A one-dimensional cluster A₂BC with contact forces

The real line holds two bosons A of mass 1, one particle B of mass 2 and a fixed centre C. H = Σpᵢ²/2mᵢ + Σgᵢⱼδ(xᵢ − xⱼ) over six pairs (ħ = 1), where g(AA) = −2, g(AB) = −1, g(AC) = 0 and g(BC) = −1. Is A₂BC stable, and where is the bottom E of its spectrum?

Decimal bounds, including those on the margin of stability, are rounded outwards (lower ones down, upper ones up). Percentages come from the printed bounds.

A pair of reduced mass μ has the cusp exp(−κ|x|), with κ = −μg: κ(AA) = 2 × 1/2 = 1, κ(AB) = 1 × 2/3 = 2/3, κ(AC) = 0 × 1 = 0 and κ(BC) = 1 × 2 = 2. So A₂ is bound at −½ × 1 × 2 = −1, AB is bound at −½ × 2/3 × 1 = −1/3 and BC is bound at −½ × 2 × 1 = −1.

Share each particle's kinetic energy equally among its attractive pairs (two for A, three for B), which then have reduced masses μ(AA) = 1, μ(AB) = 3/2 and μ(BC) = 6. That gives E ≥ −Σμg²/2 = −13/2 = −6.5000.

Barta: E is at least the least Hψ/ψ of any positive ψ. The product ψ of the six cusps cancels every δ, and decays in each gap at the rate a = Σκ of the pairs spanning it. With vᵢ = −∂ᵢ ln ψ/mᵢ, the six orderings up to reflection have
ordering | a | v | Hψ/ψ = −Σ½mv² | probability
AABC | 5/3, 4/3, 2 | −5/3, 1/3, −1/3, 0 | −25/18 − 1/18 − 1/9 = −14/9 | 5/14
AACB | 5/3, 4/3, 10/3 | −5/3, 1/3, 0, 5/3 | −25/18 − 1/18 − 25/9 = −38/9 | 3/14
ABAC | 5/3, 11/3, 2 | −5/3, −1, 5/3, 0 | −25/18 − 1 − 25/18 = −34/9 | 10/77
ABCA | 5/3, 11/3, 5/3 | −5/3, −1, 0, 5/3 | −25/18 − 1 − 25/18 = −34/9 | 12/77
ACAB | 5/3, 11/3, 10/3 | −5/3, 0, 1/3, 5/3 | −25/18 − 1/18 − 25/9 = −38/9 | 6/77
BAAC | 10/3, 11/3, 2 | −5/3, −1/3, 5/3, 0 | −25/9 − 1/18 − 25/18 = −38/9 | 5/77
The least value, in AACB, ACAB and BAAC, proves E ≥ −38/9 ≥ −4.2223. The probabilities go as 1/Πa, and averaging gives E ≤ −22/7 ≤ −3.1428.

The v need not be a gradient. Squaring ∂ᵢ + mᵢvᵢ proves E ≥ −max Σ½mv² whenever the separation speeds of two neighbours, before and after their exchange, add up to at least −2g: 4 for AA, 2 for AB, 0 for AC and 2 for BC. The centre C keeps v = 0. The optimum rounds to this, with v reversed and negated in mirror images.
ordering | v | Σ½mv²
AABC | −2.42, −0.42, −0.64, 0 | 3.426
AACB | −1.76, 0.24, 0, 1.36 | 3.4272
ABAC | −1.88, −0.83, 1.39, 0 | 3.42215
ABCA | −1.71, −1, 0, 1.39 | 3.4281
ACAB | −1.47, 0, 0.24, 1.53 | 3.45015
BAAC | −1.48, −0.53, 1.47, 0 | 3.4113
In AACB, for instance, AA has 2 × 2 = 4, AC has −0.24 + 0.24 = 0 with ACAB and CB has 1.36 + 0.64 = 2 with AABC. Hence E ≥ −3.45015.

For an upper bound, let the rate in a gap depend freely on the two groups that it separates: a = 1.8 for A–ABC, 3.1 for B–A₂C, 2.7 for C–A₂B, 1.8 for A₂–BC and 3.7 for AB–AC.
ordering | probability | v | Σ½mv² | contacts Σga
AABC | 0.2636 | −1.8, 0, −0.45, 0 | 1.823 | −3.6 − 1.8 − 2.7 = −8.1
AACB | 0.2296 | −1.8, 0, 0, 1.55 | 4.023 | −3.6 − 3.1 = −6.7
ABAC | 0.1282 | −1.8, −0.95, 1, 0 | 3.023 | −1.8 − 3.7 = −5.5
ABCA | 0.1924 | −1.8, −0.95, 0, 1.8 | 4.143 | −1.8 − 3.7 = −5.5
ACAB | 0.1117 | −1.8, 0, 0.6, 1.55 | 4.203 | −3.1
BAAC | 0.0745 | −1.55, −0.6, 1, 0 | 3.083 | −3.1 − 7.4 = −10.5
The unrounded entries give E ≤ −3.2776, and sums of 3, 8 and 24 such functions, with identical particles told apart and then symmetrized, give −3.3060, −3.3336 and −3.3470 (1.1 s).

Against E ≤ −3.3470, relative gaps are 94% for shared kinetic energy, 26% for Barta and 2.4% for the unrounded v, whose bound is −3.4279 (10 ms). Uncertified, the optimum's multipliers (and the trial state) give probability 0.263 (0.243) to AACB, 0.173 (0.222) to AABC and 0.217 (0.218) to ABCA, the trial state's three likeliest orderings, while ⟨δ⟩ is 1.19 (1.18) for AA, 1.12 (1.08) for AB, 0.88 (0.94) for AC and 2.23 (2.17) for BC.

The same bound on the fragments gives thresholds of at least −2.1672 for C + A₂B, −2 for A₂ + BC, at least −1.4387 for A + ABC, at least −1.0001 for B + A₂C and −1/3 for AB + AC. So A₂BC is stable, by at least 1.1798, or about 35% of |E|.